Temple's inequality for a sextic single well

A particle on the line has H = −d²/dx² + V with V = x⁶ + x⁴/5 + x³/5 (ħ²/2m = 1). E₀ is its lowest energy. Enclose E₀ from the mean and variance of H in simple states, with a proved bound on the next level.

Bounds are rounded outwards (lower ones down, upper ones up), and energy variances are rounded up. Gaps and percentages come from the rounded numbers as printed.

Let E₁ be the next level. The harmonic potential V₀ = 49x²/16 has levels eₙ = (7/4)(2n + 1). Since
  V − V₀ + 21/10 = x⁶ + x⁴/5 + x³/5 − 49x²/16 + 21/10 = (x + 1)²[x²(x − 1)² + (21/10)(x − 1)² + x²/10] + 3x²/80 ≥ 0
min–max gives E₁ ≥ 21/4 − 21/10 = 63/20.

If E₁ ≥ ρ, then (H − E₀)(H − ρ) ≥ 0, so a state of mean energy η < ρ and variance σ² gives Temple's bounds η − σ²/(ρ − η) ≤ E₀ ≤ η. Take ρ = 63/20.

For ψ = φ = e^(−x²), (H − 1)ψ = (x⁶ + x⁴/5 + x³/5 − 4x² + 1)φ. Averaging over the normalized φ², x is Gaussian with mean 0 and variance 1/4, so ⟨x²⟩ = 1/4, ⟨x³⟩ = 0, ⟨x⁴⟩ = 3/16, ⟨x⁵⟩ = 0, ⟨x⁶⟩ = 15/64, ⟨x⁷⟩ = 0, ⟨x⁸⟩ = 105/256, ⟨x⁹⟩ = 0, ⟨x¹⁰⟩ = 945/1024 and ⟨x¹²⟩ = 10395/4096. Then
  (ψ, (H − 1)ψ) = ⟨x⁶ + x⁴/5 + x³/5 − 4x² + 1⟩ = 15/64 + 3/80 − 1 + 1 = 87/320
  ‖(H − 1)ψ‖² = ⟨x¹² + 2x¹⁰/5 + 2x⁹/5 − 199x⁸/25 + 2x⁷/25 + 11x⁶/25 − 8x⁵/5 + 82x⁴/5 + 2x³/5 − 8x² + 1⟩ = 10395/4096 + 189/512 − 4179/1280 + 33/320 + 123/40 − 2 + 1 = 37279/20480
so η = 1 + 87/320 = 407/320 and σ² = 37279/20480 − (87/320)² < 1.75. Thus E₀ ≥ 407/320 − 1.75/(63/20 − 407/320) > 0.340.

For ψ = (1 + x²)φ with φ = e^(−3x²/2), (H − 1)ψ = (x⁸ + 6x⁶/5 + x⁵/5 − 44x⁴/5 + x³/5 + 5x²)φ. Averaging over the normalized φ², x is Gaussian with mean 0 and variance 1/6, so ⟨x²⟩ = 1/6, ⟨x³⟩ = 0, ⟨x⁴⟩ = 1/12, ⟨x⁵⟩ = 0, ⟨x⁶⟩ = 5/72, ⟨x⁷⟩ = 0, ⟨x⁸⟩ = 35/432, ⟨x⁹⟩ = 0, ⟨x¹⁰⟩ = 35/288, ⟨x¹¹⟩ = 0, ⟨x¹²⟩ = 385/1728, ⟨x¹³⟩ = 0, ⟨x¹⁴⟩ = 5005/10368 and ⟨x¹⁶⟩ = 25025/20736. Then
  ‖ψ‖² = ⟨x⁴ + 2x² + 1⟩ = 1/12 + 1/3 + 1 = 17/12
  (ψ, (H − 1)ψ) = ⟨x¹⁰ + 11x⁸/5 + x⁷/5 − 38x⁶/5 + 2x⁵/5 − 19x⁴/5 + x³/5 + 5x²⟩ = 35/288 + 77/432 − 19/36 − 19/60 + 5/6 = 1247/4320
  ‖(H − 1)ψ‖² = ⟨x¹⁶ + 12x¹⁴/5 + 2x¹³/5 − 404x¹²/25 + 22x¹¹/25 − 277x¹⁰/25 − 76x⁹/25 + 2238x⁸/25 − 38x⁷/25 − 2199x⁶/25 + 2x⁵ + 25x⁴⟩ = 25025/20736 + 1001/864 − 7777/2160 − 1939/1440 + 2611/360 − 733/120 + 25/12 = 66997/103680
so η = 1 + (1247/4320)/(17/12) = 7367/6120 and σ² = (66997/103680)/(17/12) − (1247/6120)² < 0.415. Thus E₀ ≥ 7367/6120 − 0.415/(63/20 − 7367/6120) > 0.990.

So 0.990 ≤ E₀ ≤ 1.204, a gap of 18% of the zero-point energy (1.19). Numerically (uncertified) E₀ ≈ 1.1900. On the same scale the lower bounds 0.340 and 0.990 miss it by 71% and 17%, and the upper bounds 1.272 and 1.204 by 6.9% and 1.2%. With the numerical E₁ ≈ 4.487 for ρ, the last state would give about 1.0774 (uncertified).